A nonomino in the magnetic field B = 2.5

· · ■ ■
■ ■ ■ ■
■ ■ · ·
■ · · ·

These unit squares have the origin at the picture's lower left corner. Bound the lowest eigenvalue λ₁ of the continuum (−i∇ − A)², with curl A = B and hard walls.

Bounds, including that on |A|, are rounded outwards (lower ones down, upper ones up). Percentages come from the printed bounds.

The flux is 2.5×9/2π = 3.58 quanta. Take A = B(0.1x − 0.5y + 0.9, 0.5x − 0.1y − 0.7).

hull corner | A/B | squared
(4, 2) | (0.3, 1.1) | 1.3
(4, 4) | (−0.7, 0.9) | 1.3
(2, 4) | (−0.9, −0.1) | 0.82
(0, 3) | (−0.6, −1) | 1.36
(0, 0) | (0.9, −0.7) | 1.3
(1, 0) | (1, −0.2) | 1.04

So |A| ≤ 1.17B, and by the triangle inequality no √λₙ moves faster than 1.17 per unit of B. If the bound so carried for level n exceeds Ritz value n − 1, Lehmann–Goerisch restores tight lower bounds below n. Each step thus spends at least one level. At B = 0, where Lehmann–Goerisch starts the chain from Liu's bound on a higher level, 4.3841 ≤ λ₁ ≤ 4.3846. Each row carries one bound to the next field, checks it against the Ritz value below it, and encloses λ₁ there.

at the old B | new B | carried bound | Ritz | λ₁
λ₃₀ ≥ 52.34 | 0.02 | (√52.34 − 0.0234)² ≥ 52.00 | λ₂₉ ≤ 49.39 | 4.384 to 4.385
λ₂₇ ≥ 47.65 | 0.04 | (√47.65 − 0.0234)² ≥ 47.32 | λ₂₆ ≤ 46.15 | 4.384 to 4.385
λ₂₅ ≥ 45.02 | 0.06 | (√45.02 − 0.0234)² ≥ 44.70 | λ₂₄ ≤ 43.85 | 4.384 to 4.385
λ₂₁ ≥ 41.03 | 0.16 | (√41.03 − 0.117)² ≥ 39.54 | λ₂₀ ≤ 38.39 | 4.385 to 4.387
λ₂₀ ≥ 38.07 | 0.18 | (√38.07 − 0.0234)² ≥ 37.78 | λ₁₉ ≤ 36.88 | 4.386 to 4.387
λ₁₉ ≥ 36.58 | 0.24 | (√36.58 − 0.0702)² ≥ 35.73 | λ₁₈ ≤ 35.01 | 4.388 to 4.389
λ₁₈ ≥ 34.78 | 0.4 | (√34.78 − 0.1872)² ≥ 32.60 | λ₁₇ ≤ 32.13 | 4.395 to 4.397
λ₁₇ ≥ 31.93 | 0.42 | (√31.93 − 0.0234)² ≥ 31.66 | λ₁₆ ≤ 31.30 | 4.396 to 4.398
λ₁₆ ≥ 31.04 | 0.52 | (√31.04 − 0.117)² ≥ 29.74 | λ₁₅ ≤ 29.36 | 4.403 to 4.405
λ₁₅ ≥ 29.17 | 0.66 | (√29.17 − 0.1638)² ≥ 27.42 | λ₁₄ ≤ 27.24 | 4.415 to 4.416
λ₁₄ ≥ 27.02 | 0.8 | (√27.02 − 0.1638)² ≥ 25.34 | λ₁₃ ≤ 24.90 | 4.430 to 4.431
λ₁₂ ≥ 24.35 | 0.84 | (√24.35 − 0.0468)² ≥ 23.89 | λ₁₁ ≤ 23.62 | 4.434 to 4.436
λ₁₁ ≥ 23.45 | 0.98 | (√23.45 − 0.1638)² ≥ 21.89 | λ₁₀ ≤ 21.70 | 4.453 to 4.454
λ₁₀ ≥ 21.55 | 1.2 | (√21.55 − 0.2574)² ≥ 19.22 | λ₉ ≤ 19.05 | 4.487 to 4.488
λ₉ ≥ 18.99 | 1.38 | (√18.99 − 0.2106)² ≥ 17.19 | λ₈ ≤ 16.95 | 4.520 to 4.522
λ₈ ≥ 16.90 | 1.6 | (√16.90 − 0.2574)² ≥ 14.84 | λ₇ ≤ 14.64 | 4.567 to 4.568
λ₇ ≥ 14.60 | 1.72 | (√14.60 − 0.1404)² ≥ 13.54 | λ₆ ≤ 13.43 | 4.595 to 4.597
λ₆ ≥ 13.38 | 1.8 | (√13.38 − 0.0936)² ≥ 12.70 | λ₅ ≤ 12.44 | 4.615 to 4.617
λ₅ ≥ 12.39 | 2.06 | (√12.39 − 0.3042)² ≥ 10.34 | λ₄ ≤ 10.24 | 4.686 to 4.688
λ₄ ≥ 10.16 | 2.22 | (√10.16 − 0.1872)² ≥ 9.001 | λ₃ ≤ 8.756 | 4.734 to 4.736
λ₃ ≥ 8.710 | 2.5 | (√8.710 − 0.3276)² ≥ 6.883 | λ₂ ≤ 5.205 | 4.8266 to 4.8282

After 21 steps with 1281 quintic functions (14 s), 4.8266 ≤ λ₁ ≤ 4.8282, a width of 0.36% of the magnetic shift, which is about 4.8282 − 4.3841 = 0.4441. Also 5.203 ≤ λ₂ ≤ 5.205. The Landau bound λ₁ ≥ B reaches 52% of λ₁, and the diamagnetic bound, which is the field-free 4.3841, reaches 91%. Uncertified, the field-free state has the position covariance C ≈ [0.8084, 0.3671; 0.3671, 0.3235], so its shift B² det C/tr C ≈ 0.700 in the best linear gauge is 1.58 times the true one.